Certified correlations of the spin-(3/2, ½) Heisenberg cross-coupled ladder

Each cell n ∈ ℤ has spins aₙ and bₙ of lengths 3/2 and ½ (ħ = 1), and

H = Σₙ [−aₙ·aₙ₊₁ − bₙ·bₙ₊₁ + 0.5 aₙ·bₙ + aₙ·bₙ₊₁ + bₙ·aₙ₊₁].

Bound the mean of O = bₙ·aₙ₊₂, averaged over n, in every ground state, and then other correlations.

Bounds, including those on probabilities, are rounded outwards (lower ones down, upper ones up). Widths and probabilities come from the printed bounds.

The spectrum of O runs from −1.25 to 0.75. A matrix-product state of bond dimension χ = 48 has energy at most U = −4.696 per cell. A ground state of H is a trial state for H + tΣₙO, so if that operator's energy is at least L(t), then t⟨O⟩ ≥ L(t) − U.

For t = 2, that operator is the sum of the translates of

K = −1.3 a₁·a₂ + 0.3 a₂·a₃ − b₁·b₂ + 0.8 a₁·b₁ − 0.3 a₂·b₂ + a₁·b₂ + 0.9 b₁·a₂ + 0.1 b₂·a₃ + 2 b₁·a₃.

The lowest sectors of K begin at −6.619 for total spin 3/2, −6.872 for 5/2 and −6.892 for 7/2. So ⟨O⟩ ≥ (−6.892 + 4.696)/2 ≥ −1.098.

For t = −0.5, take

K = 0.17 a₁·a₂ − 1.17 a₂·a₃ − b₁·b₂ − 0.08 a₁·b₁ + 0.58 a₂·b₂ + a₁·b₂ + 0.3 b₁·a₂ + 0.7 b₂·a₃ − 0.5 b₁·a₃.

The lowest sectors of K begin at −4.414 for total spin 5/2, −4.425 for 7/2 and −4.419 for 9/2. So ⟨O⟩ ≤ (−4.425 + 4.696)/(−0.5) ≤ −0.542.

Averaged over translations, any state's density matrix on the consecutive sites a₁, b₁, a₂, b₂, a₃, b₃, a₄, b₄ (written a₁…b₄) has equal marginals on its first and last six spins. Minimizing the energy over all such matrices, at round values of t picked with hindsight from the optimization below, gives:

t | L(t) | ⟨O⟩
−1 | −4.149 | ≤ −0.547
−0.5 | −4.377 | ≤ −0.638
−0.2 | −4.5853 | ≤ −0.553
0.5 | −5.141 | ≥ −0.890
1 | −5.576 | ≥ −0.880
2 | −6.520 | ≥ −0.912

With t optimized for each side, and shown rounded, the interval closes as follows. Each row rests on separate certificates, which are not printed. Widths are fractions of the operator's spectral range.

best cluster tried of each length, by L(0) | L(0) | best t (lower, upper) | ⟨O⟩ | width | time
a₁…a₃ | −4.806 | 1.66, −0.513 | −1.096 to −0.544 | 28% | 0.2 s
a₁…b₃ | −4.806 | 1.83, −0.52 | −1.079 to −0.575 | 25% | 0.2 s
a₁…a₄ | −4.746 | 0.83, −0.58 | −0.879 to −0.578 | 15% | 0.9 s
a₁…b₄ | −4.737 | 0.81, −0.458 | −0.879 to −0.640 | 12% | 6 s

Without any U, a₁…b₄ allows −1.25 to 0.75; with U = −4.37499 (χ = 1), −1.054 to −0.234; with U = −4.541 (χ = 2), −0.990 to −0.398; with U = −4.679 (χ = 4), −0.897 to −0.605.

The same method bounds other means. The last two columns, from the density matrix that gives L(0) and from the trial state, are uncertified.

operator | spectral range | proved on a₁…b₄ | width | at L(0) | trial state
aₙ·aₙ₊₁ | 6 | 2.171 to 2.25 | 1.3% | 2.229 | 2.211
bₙ·bₙ₊₁ | 1 | 0.224 to 0.25 | 2.6% | 0.243 | 0.237
aₙ·bₙ | 2 | −0.958 to −0.750 | 10% | −0.859 | −0.865
aₙ·bₙ₊₁ | 2 | −1.015 to −0.806 | 10% | −0.918 | −0.907
bₙ·aₙ₊₂ | 2 | −0.879 to −0.640 | 12% | −0.773 | −0.710
aₙ·aₙ₊₂ | 6 | 2.137 to 2.25 | 1.9% | 2.243 | 2.168
bₙ·bₙ₊₂ | 1 | 0.191 to 0.25 | 5.9% | 0.248 | 0.223
bₙ·aₙ₊₃ | 2 | −1.015 to −0.496 | 26% | −0.918 | −0.656
aₙ·aₙ₊₃ | 6 | 2.006 to 2.25 | 4.1% | 2.229 | 2.107

These averages over n have consequences. The spins aₙ and bₙ add up to 1 with mean probability 75.0 to 85.4%. The spins aₙ and bₙ₊₁ are entangled for at least some n, as −0.806 < −0.75, the limit for separable states.